The transverse-field Ising model on a ring of 15, at Γ = 0.5

With Pauli matrices on 15 sites, H = C − Γ Σ Xᵢ and C = Σ J ZᵢZⱼ over 15 bonds:
J = 1 on 1–2, 1–15, 2–3, 3–4, 4–5, 5–6, 6–7, 7–8, 8–9, 9–10, 10–11, 11–12, 12–13, 13–14, 14–15
Bound the lowest energy E₀.

Bounds are rounded outwards (lower ones down, upper ones up), and the values g(b) are rounded down before they are summed. Errors come from the printed bounds.

C is least, −13, in 30 configurations, such as {1,3,5,7,9,11,13} down, which frustrates 14–15. So −13 − 15×0.5 = −20.5 ≤ E₀ ≤ −13. Give each site half of its bonds' energy, of size at most ½Σ|J|. Xᵢ anticommutes with that, so E₀ ≥ −15×√(0.5² + 1²) ≥ −16.771. That ignores frustration. Sharing out only 0.85C, and bounding the rest by C's minimum, E₀ ≥ −0.15×13 − 15×√(0.5² + 0.85²) ≥ −16.743.

No off-diagonal element is positive, so E₀ ≥ min Hψ/ψ over configurations, for any ψ > 0 (Barta). Take ψ = r^(C/2) with r = 0.496. If flipping site i raises C by 2bᵢ, then Hψ/ψ = Σ g(bᵢ) with g(b) = −b/2 − 0.5×0.496ᵇ, which is at least −1.124 at b = 2, −0.5 at 0, −1.033 at −2. The worst configuration at each value of C:
C | configurations | down spins of the worst | Hψ/ψ
−13 | 30 | {1,3,5,7,9,11,13} | 13g(2) + 2g(0) ≥ −15.612
−9 | 910 | {1,3,5,7,9,11} | 11g(2) + 2g(0) + 2g(−2) ≥ −15.43
−5 | 6006 | {1,3,5,7,9} | 9g(2) + 2g(0) + 4g(−2) ≥ −15.248
−1 | 12,870 | {1,3,5,7} | 7g(2) + 2g(0) + 6g(−2) ≥ −15.066
3 | 10,010 | {1,3,5} | 5g(2) + 2g(0) + 8g(−2) ≥ −14.884
7 | 2730 | {1,3} | 3g(2) + 2g(0) + 10g(−2) ≥ −14.702
11 | 210 | {1} | g(2) + 2g(0) + 12g(−2) ≥ −14.52
15 | 2 | {} | 15g(−2) ≥ −15.495
So Barta's bound is E₀ ≥ −15.612.

The eigenvector certifies −14.95317 ≤ E₀ ≤ −14.95316. It has mean X ≈ 0.39, and weight ≈ 0.78 on the 30 minima of C. Optimized Barta and Rayleigh bounds, with sizes counted after symmetry, and errors from that upper end relative to the 1.95316 that it gains below −13:
  log ψ ∝ C (1 parameter): −15.594 (33%) and −14.569 (20%)
  + ZᵢZⱼ at distance 2 (2 parameters): −15.092 (7.1%) and −14.873 (4.1%)
  + all ZᵢZⱼ (7 parameters): −15.026 (3.7%) and −14.918 (1.8%)
Minimizing ⟨H⟩ subject only to ⟨O†O⟩ ≥ 0 needs no enumeration. It gives −15.905 (49%; 22 moments) with O spanned by 1 and single Paulis, −15.905 (49%; 35 moments) with bond ZZ too and −15.680 (37%; 157 moments, 0.3 s) with all bond strings.

The two simple lower bounds at other fields, each retuned, with wC shared out among the sites and the rest bounded by C's minimum:
Γ | w | anticommutation ≥ | r | Barta ≥ | E₀ ≤
0.25 | 0.45 | −14.88 | 0.361 | −13.93 | −13.73
1 | 1 | −21.22 | 0.65 | −20.51 | −19.02
3 | 1 | −47.44 | 0.8505 | −47.22 | −46.25
10 | 1 | −150.75 | 0.9515 | −150.70 | −150.37